Energy bounds for the spin-1 transverse-field Ising chain with bonds from the substitution A → AB, B → BBA

An infinite chain has spins Sₙ of length 1 (ħ = 1). A bond of type A adds −0.5 SˣₙSˣₙ₊₁ to H, and one of type B adds −SˣₙSˣₙ₊₁. Each site adds −Sᶻₙ. The letters are those of the infinite word that A → AB, B → BBA generates. Bound the ground-state energy per site, e.

Bounds are rounded outwards (lower ones down, upper ones up). Gaps come from the printed bounds.

The word begins ABBBABBABBAABBBABBAABBBA. The letter counts transform by [[1, 1], [1, 2]], with leading eigenvalue (3 + √5)/2, so A and B have frequencies (3 − √5)/2 and (−1 + √5)/2. Counting longer words in the substituted ones gives theirs likewise. Share each term equally among the windows of three spins that hold it. H is the sum of the windows' operators, so e is at least the mean of their lowest levels.

bonds | frequency | operator | lowest level
AA | (5 − 2√5)/5 | −0.25 Sˣ₁Sˣ₂ − 0.25 Sˣ₂Sˣ₃ − (1/3) Sᶻ₁ − (1/3) Sᶻ₂ − (1/3) Sᶻ₃ | −1.0547
AB | (5 − √5)/10 | −0.25 Sˣ₁Sˣ₂ − 0.5 Sˣ₂Sˣ₃ − (1/3) Sᶻ₁ − (1/3) Sᶻ₂ − (1/3) Sᶻ₃ | −1.1552
BA | (5 − √5)/10 | −0.5 Sˣ₁Sˣ₂ − 0.25 Sˣ₂Sˣ₃ − (1/3) Sᶻ₁ − (1/3) Sᶻ₂ − (1/3) Sᶻ₃ | −1.1552
BB | (−5 + 3√5)/5 | −0.5 Sˣ₁Sˣ₂ − 0.5 Sˣ₂Sˣ₃ − (1/3) Sᶻ₁ − (1/3) Sᶻ₂ − (1/3) Sᶻ₃ | −1.2896

So e ≥ −1.1906.

From above, cut the chain into blocks in symmetrized ground states, so that cut bonds average to zero. For example, open blocks have ground energies −2.032 for A, −2.136 for B, −4.218 for AAB, −4.227 for ABA, −4.375 for ABB, −4.338 for BAB and −4.538 for BBB. Optimized cuts give e ≤ −1.054 for blocks of up to 2 spins, −1.109 for 4, −1.117 for 6, −1.123 for 8 and −1.127 for 10. With up to six, the main blocks are ABBB (33% of the spins), BBABB (24%) and BABBB (24%). After 7 substitutions A and B become blocks of 610 and 987 spins that tile the chain with the frequencies of A and B. On them, matrix-product states of bond dimension 16 have energies of at most −694.62 and −1124.14, so the mean energy over the mean length gives e ≤ −1.138.

In the optimized lower bounds below, each window may pass to the next any operator on their common spins, which can beat the shares printed above. A gap is the distance to −1.138, as a fraction of |e| ≈ 1.138.

spins | words | equal shares | gap | optimized | gap | time
3 | 4 | −1.1906 | 4.6% | −1.169 | 2.7% | 0.2 s
4 | 7 | −1.179 | 3.6% | −1.153 | 1.3% | 1 s

Hence −1.153 ≤ e ≤ −1.138. The lower bound comes from the optimized windows of four spins in this table, by a separate certificate that is not printed.